A two-electron InAs quantum dot in a magnetic field

Two electrons move in a continuous plane with ħω₀ = 2 meV of parabolic confinement and a perpendicular field of 0.4 T. InAs is modelled by one band with m* = 0.023, dielectric constant 15.2 and |g*| = 15, taking 1 hartree = 27211.4 meV and μ_B = 0.057884 meV/T as exact. Is the ground state a singlet or a triplet?

Bounds on ε, on energies and on the fields at which levels change order are rounded outwards (lower ones down, upper ones up). Percentages come from the printed bounds.

In meV, ½ħω_c = 0.057884 × 0.4/0.023 = 1.00668, ħω = √(2² + 1.00668²) = 2.23906, and the effective hartree is 27211.4 × 0.023/15.2² = 2.70889. So the relative motion is p² + r²/4 + λ/r with λ = √(2.70889/2.23906) = 1.09992. If λ/r raises its lowest level of angular momentum m by ε, the energy is 2.23906(2 + m + ε) − 1.00668m, less 15 × 0.057884 × 0.4 = 0.34730 for the triplets of odd m. Only m ≥ 0 can win.

In the free state, Bazley gives ε ≥ min(λ/⟨r⟩, 2), and first order ε ≤ λ⟨r⟩/(2m + 1). The tangent 1/r ≥ 3/2a − r²/2a³ leaves an oscillator.
m | ⟨r⟩ | Bazley | a | tangent | first order
0 | √(π/2) | 0.877 | 1.7 | 0.9705 + 1(√0.5522 − 1), so 0.713 | 1.379
1 | (3/2)√(π/2) | 0.585 | 2.1 | 0.7857 + 2(√0.7625 − 1), so 0.532 | 0.690
2 | (15/8)√(π/2) | 0.468 | 2.5 | 0.6600 + 3(√0.8592 − 1), so 0.440 | 0.517

Now let f be that state times n powers of r. Rayleigh–Ritz gives upper bounds, and the inner projection λ/r ≥ λ|g⟩⟨g|r|g⟩⁻¹⟨g|, on the functions g = (free Hamiltonian − energy)f, gives lower ones.
m | at λ = 0 | simple bounds | n = 8
0 | 4.478 | [6.441, 7.566] | [6.89752, 6.89753]
1 | 5.363 | [6.673, 6.909] | [6.82549, 6.82550]
2 | 6.943 | [7.990, 8.101] | [8.07151, 8.07152]
The tangent at a = 2.9 puts m = 3 above 8.688 even with the Zeeman term, and rises by about 1.1 for each further m. So the ground state is the m = 1 triplet, with the m = 0 singlet 0.07202 to 0.07204 meV higher. Of the listed m, the simple bounds would leave m = 0 and 1 open.

The first five m have these energies at other fields, where a higher m may lie lower.
B (T) | ħω | λ | m = 0 | m = 1 | m = 2 | m = 3 | m = 4
0 | √(4 + 0²) = 2.000 | 1.164 | [6.261, 6.262] | [7.377, 7.378] | [9.065, 9.066] | [10.897, 10.898] | [12.788, 12.789]
0.1 | √(4 + 0.2517²) = 2.016 | 1.159 | [6.303, 6.304] | [7.092, 7.093] | [8.629, 8.630] | [10.137, 10.138] | [11.880, 11.881]
0.2 | √(4 + 0.5033²) = 2.062 | 1.146 | [6.428, 6.429] | [6.910, 6.911] | [8.324, 8.325] | [9.539, 9.540] | [11.162, 11.163]
0.6 | √(4 + 1.510²) = 2.506 | 1.040 | [7.598, 7.599] | [7.038, 7.039] | [8.199, 8.200] | [8.484, 8.485] | [9.880, 9.881]
0.8 | √(4 + 2.013²) = 2.838 | 0.9770 | [8.460, 8.461] | [7.461, 7.462] | [8.598, 8.599] | [8.526, 8.527] | [9.915, 9.916]
1.2 | √(4 + 3.020²) = 3.622 | 0.8648 | [10.457, 10.458] | [8.685, 8.686] | [9.891, 9.892] | [9.221, 9.222] | [10.718, 10.719]

These selected pairs of levels provably change order:
m | n | between (T) | width/upper end | time
0 and 1 | 2 | 0.3717 and 0.3729 | 0.32% | 0.24 s
0 and 1 | 3 | 0.37244 and 0.37249 | 0.013% | 0.22 s
0 and 1 | 4 | 0.37247 and 0.37248 | 0.0027% | 0.23 s
1 and 3 | 8 | 1.88491 and 1.88492 | 0.00053% | 0.32 s